Magnetization steps of spins 1/2 and 3/2 on a gyroelongated hexagonal pyramid

Sites 1…6, 13 have spin s = 1/2; sites 7…12 have spin s = 3/2. H = Σ J Sᵢ·Sⱼ over 30 bonds:
J = 2 on 7–8, 7–12, 8–9, 9–10, 10–11, 11–12
J = 1 on the path 1–2–…–7, 1–6, 1–7, 1–8, 1–13, 2–8, 2–9, 2–13, 3–9, 3–10, 3–13, 4–10, 4–11, 4–13, 5–11, 5–12, 5–13, 6–12, 6–13
Bound the lowest energy E(S) of each total spin. With M the total Sᶻ, which M are provably the ground state's in H − hM?

Bounds on E(S) are rounded outwards (lower ones down, upper ones up). Gaps, steps and percentages come from the printed numbers.

The polarized state has E(25/2) = 12×0.25 + 12×0.75 + 6×4.5 = 39. A magnon Σ uᵢS⁻ᵢ lowers this by ε if εuᵢ = Σⱼ J sⱼ(uᵢ − uⱼ). Here Σⱼ J sⱼ is 4.5 on {1…6}, 7 on {7…12} and 3 on {13}, which leads to ε(ε − 5/2)³(ε − 5)(ε − 11/2)³(ε − 13)(ε² − 15ε + 197/4)² = 0. The largest ε is 13. With each spin split into 2s spins 1/2, magnons are bosons whose hard cores and SᶻSᶻ repulsion (J > 0) only raise the energy, so E(25/2 − k) ≥ 39 − 13k, and ε is the saturation field. A mode with this ε has u = 1 on {7,9,11} and −1 on {8,10,12}, and 0 elsewhere.

For S = 11/2, split H − 5M into solvable pieces, whose minima add up to a lower bound. S(A) sums the spins on the sites A, and a ⊗ b → c gives the sizes of two spins and of their sum. M′ is a piece's own M:
  0.5 S₁·S₂ − M′ is least at 1/2 ⊗ 1/2 → 1: 0.5×0.25 − 1×1 = −0.875; likewise S₁·S₆, S₂·S₃, S₃·S₄, S₄·S₅ and S₅·S₆
  S₇·S₈ − M′ is least at 3/2 ⊗ 3/2 → 0: −3.75 − 1×0 = −3.75; likewise S₇·S₁₂, S₈·S₉, S₉·S₁₀, S₁₀·S₁₁ and S₁₁·S₁₂
  0.25 S(1,2,13)² − 0.75M′ is least at spin 1/2: 0.25×0.75 − 0.75×(1/2) = −0.1875; likewise S(1,6,13)², S(2,3,13)², S(3,4,13)², S(4,5,13)² and S(5,6,13)²
  0.5 S(1,7,8)² − 1.5M′ is least at spin 1/2: 0.5×0.75 − 1.5×(1/2) = −0.375; likewise S(2,8,9)², S(3,9,10)², S(4,10,11)², S(5,11,12)² and S(6,7,12)²
Bonds in several pieces get their full J: 2×0.5 = 1 on 1–2, 1–13; 2×1 = 2 on 7–8 (and bonds equivalent by symmetry). The pieces' fields total 1.5 + 2×1 + 2×0.75 = 5 on 1…6; 2×1.5 + 2×1 = 5 on 7…12; 6×0.75 = 4.5 on 13. The field missing on single spins costs at most 0.5×(1/2) = 0.25. Subtract the squares' s(s+1) terms, 28.125. The sum is −6×0.875 − 6×3.75 − 6×0.1875 − 6×0.375 − 0.25 − 28.125 = −59.5, so at M = S, E(S) ≥ −59.5 + 5S.

A moment bound minimizes ⟨H⟩ requiring only ⟨O†O⟩ ≥ 0 for spin polynomials O of a given degree (at degree 3, scalars and vectors on connected sites), and that S² acts as S(S+1) in the moments used. From degree 2 it also uses two facts about a sector's lowest state: ⟨[H, Sᵢ·Sⱼ×Sₖ]⟩ = 0, and ⟨[O, [H, O]]⟩ ≥ 0 for O = Σ c Sᵢ·Sⱼ. At S = 11/2 the sizes are 11 (<0.1 s), 255 (0.3 s) and 1943 (6 s) moments. Certified bounds on E(S), with the pieces retuned for each S:
S | multiplets | magnons ≥ | pieces ≥ | degree 1 ≥ | degree 2 ≥ | degree 3 ≥ | trial ≤
23/2 | 12 | 26.000 | 26.000 | −2.311 | 25.687 | 25.999 | 26.000
21/2 | 71 | 13.000 | 13.000 | −11.288 | 13.707 | 14.092 | 14.117
19/2 | 280 | 0.000 | 0.000 | −18.930 | 3.070 | 3.459 | 3.519
17/2 | 834 | −13.000 | −9.000 | −25.334 | −6.222 | −5.867 | −5.787
15/2 | 2000 | −26.000 | −18.000 | −31.001 | −14.163 | −13.857 | −13.766
13/2 | 3998 | −39.000 | −27.000 | −36.001 | −20.746 | −20.490 | −20.399
11/2 | 6792 | −52.000 | −31.841 | −40.332 | −25.977 | −25.751 | −25.663
9/2 | 9895 | −65.000 | −36.110 | −43.625 | −29.953 | −29.649 | −29.553
7/2 | 12,348 | −78.000 | −39.938 | −46.105 | −33.416 | −33.217 | −33.122
5/2 | 12,993 | −91.000 | −43.125 | −48.000 | −35.821 | −35.610 | −35.542
3/2 | 10,992 | −104.000 | −44.250 | −49.311 | −37.447 | −37.141 | −37.018
1/2 | 6332 | −117.000 | −44.250 | −50.032 | −38.482 | −38.238 | −38.169

Relative to the spectrum's width, about 39 + 38.169 = 77.169, the worst gaps to the trial energies are 102% for magnons (at S = 1/2), 9.8% for pieces (at S = 5/2), 37% for degree 1 (at S = 23/2), 0.58% for degree 2 (at S = 19/2) and 0.16% for degree 3 (at S = 3/2).

M = S is lowest wherever its trial energy − hS is below the lower bound − hS′ of every other spin S′. That proves these steps below saturation:
  M = 1/2 between h = 0 and −37.141 + 38.169 = 1.028
  M = 3/2 between h = −37.018 + 38.238 = 1.22 and −35.61 + 37.018 = 1.408
  M = 5/2 between h = −35.542 + 37.141 = 1.599 and −33.217 + 35.542 = 2.325
  M = 7/2 between h = −33.122 + 35.61 = 2.488 and −29.649 + 33.122 = 3.473
  M = 9/2 between h = −29.553 + 33.217 = 3.664 and −25.751 + 29.553 = 3.802
  M = 11/2 between h = −25.663 + 29.649 = 3.986 and −20.49 + 25.663 = 5.173
  M = 13/2 between h = −20.399 + 25.751 = 5.352 and −13.857 + 20.399 = 6.542
  M = 15/2 between h = −13.766 + 20.49 = 6.724 and −5.867 + 13.766 = 7.899
  M = 17/2 between h = −5.787 + 13.857 = 8.07 and 3.459 + 5.787 = 9.246
  M = 19/2 between h = 3.519 + 5.867 = 9.386 and 14.092 − 3.519 = 10.573
  M = 21/2 between h = 14.117 − 3.459 = 10.658 and 26 − 14.117 = 11.883
  M = 23/2 between h = 26 − 14.092 = 11.908 and 39 − 26 = 13
The widest of these, at 21/25 of the full M, spans 9.4% of the saturation field.